The 2sσ level of OB¹²⁺ at R = 0.5 bohr

An electron in ℝ³ has H = −½Δ − 8/r_A − 5/r_B in atomic units, with A and B fixed 0.5 apart. In ξ = (r_A+r_B)/0.5 and η = (r_B−r_A)/0.5, 2sσ has axial angular momentum m = 0, one node in ξ and no node in η. We enclose the 2sσ eigenvalue E.

Bounds are rounded outwards (lower ones down, upper ones up). Gaps and percentages come from the printed numbers, unless stated otherwise.

At R = 0 the level is the 2s state of charge 13, at −169/8. At large R, 2sσ becomes A's n = 2 parabolic state with n₁ = 1, n₂ = 0, at −8.

With E = −8p², 2r_Ar_B(H−E) splits into
X = −∂(ξ²−1)∂ + p²(ξ²−1) − 6.5ξ on ξ > 1 and Y = −∂(1−η²)∂ + p²(1−η²) − 1.5η on |η| < 1.
Let α be X's second eigenvalue, and β Y's lowest. Both grow with p, and they cancel at the p of 2sσ. So any p and λ with α ≥ λ ≥ −β prove E ≥ −8p², and the reverse inequalities prove the reverse.

For a lower bound take p = 1.32 and λ = −0.64, and put ν = 6.5/2p = 325/132 and x = 2.64(ξ−1). Expand in Laguerre functions, f = e^(−x/2) Σ cₖLₖ(x). X is the diagonal 5.28(k+1/2) − ν(ν−1) − 6.5, plus D†D with D = x d/dx + x/2 − 193/132. D†D is a sum of squares that link neighbouring k. Dropping the squares that reach k ≥ 3 can only lower X + 0.64. It leaves a diagonal tail ≥ 9.02 and this form, exact in the proof and rounded here:
−6.820c₀² − 1.540c₁² + 3.740c₂² + (1.462c₀ + c₁)² + (0.4621c₁ + 2c₂)².
Gaussian elimination, here and below on the exact form, gives the pivots −4.68 (c₀), 0.130 (c₁), 1.18 (c₂). Each negative one counts an eigenvalue under λ, and with one negative pivot, α ≥ −0.64.

On series Σ (2l+1)uₗPₗ(η) of Legendre polynomials, Y − 0.64 has the form Σ [(2l+1)(l²+l−2.14)uₗ² + 1.5(l+1)(uₗ−uₗ₊₁)² + 1.7424(l+1)(l+2)(uₗ−uₗ₊₂)²/(2l+3)]. Dropping the squares that reach l ≥ 4 leaves a tail ≥ 17.86 and this symmetric 4×4 band matrix:
l | diagonal | to l+1 | to l+2 | pivot
0 | 0.5216 | −1.5 | −1.162 | 0.522
1 | 6.171 | −3 | −2.091 | 1.86
2 | 27.96 | −4.5 | – | 3.73
3 | 75.61 | – | – | 36.9
With no negative pivot, β ≥ 0.64 and E ≥ −8(1.32)² ≥ −13.94.

For an upper bound keep every square, but set the coefficients with k ≥ 3 or l ≥ 4 to zero, which can only raise α and β. At p = 1.31, λ = −0.7 and ν = 325/131, X + 0.7 gives
−6.854c₀² − 1.614c₁² + 3.626c₂² + (1.481c₀ + c₁)² + (0.4809c₁ + 2c₂)² + (−0.5191c₂)²,
with pivots −4.66 (c₀), 0.0878 (c₁), −2.64 (c₂), so α < −0.7. Y − 0.7 gives Σ [(2l+1)(l²+l−2.2)uₗ² + 1.5(l+1)(uₗ−uₗ₊₁)² + 1.7161(l+1)(l+2)(uₗ−uₗ₊₂)²/(2l+3)], which is about −2.3 at (u₀, u₁, u₂, u₃) = (10, 3, 1, 0). So β < 0.7 and E < −13.72.

Keeping N Laguerre and L Legendre terms, and tuning p, gives these bounds on E. The spreads are the distances between the two bounds on α, and on β, at the true p.
N | L | α spread | β spread | lower | upper | gap/(−E) | time
0 | 0 | – | – | −21.9 | none | – | 10 ms
3 | 2 | 0.004 | 1 | −16.4 | −13.6 | 20% | 40 ms
3 | 4 | 0.004 | 0.01 | −13.893 | −13.865 | 0.20% | 8 ms
4 | 6 | 0.0002 | 8×10⁻⁶ | −13.86863 | −13.86824 | 0.0028% | 10 ms
5 | 6 | 2×10⁻⁵ | 8×10⁻⁶ | −13.868444 | −13.868395 | 0.00035% | 7 ms
6 | 8 | 2×10⁻⁶ | 1×10⁻⁹ | −13.8684128 | −13.8684086 | 3.0×10⁻⁵% | 7 ms
8 | 8 | 6×10⁻⁸ | 1×10⁻⁹ | −13.86841051 | −13.86841039 | 8.7×10⁻⁷% | 10 ms
The first row, with no squares, solves 6p + 3.25/p − 10.5625/p² = 8. With long cuts but one whole group of squares omitted, the bound is −16.4 without D†D (18% too low), −16.0 without p²(1−η²) (15% too low) and −15.8 without 1.5(1−η) (14% too low).

Uncertified, the eigenfunctions of X and Y for 2sσ have ⟨ξ⟩ = 2.028, ⟨ξ²⟩ = 5.091, ⟨η⟩ = 0.510 and ⟨η²⟩ = 0.463. So ⟨1/r_A⟩ = 4(2.028 + 0.510)/(5.091 − 0.463) = 2.19, ⟨1/r_B⟩ = 4(2.028 − 0.510)/(5.091 − 0.463) = 1.31. Their unrounded values give ⟨−½Δ⟩ = 10.2 and, by the virial theorem, dE/dR = 7.3.

Changing the number of ξ nodes from 1, cuts that reach a gap of 0.01% before rounding give:
level | ξ, η nodes | p | N | L | E
1sσ | 0, 0 | 2.3 | 3 | 7 | [−42.357, −42.356]
2sσ | 1, 0 | 1.3 | 4 | 5 | [−13.870, −13.868]
3sσ | 2, 0 | 0.93 | 5 | 5 | [−6.9819, −6.9813]
4sσ | 3, 0 | 0.73 | 8 | 4 | [−4.2058, −4.2054]
5sσ | 4, 0 | 0.59 | 13 | 4 | [−2.8097, −2.8095]
Written as −169/(2(n−δ)²), their midpoints have the quantum defects δ ≈ −0.412, −0.468, −0.479, −0.482 and −0.484.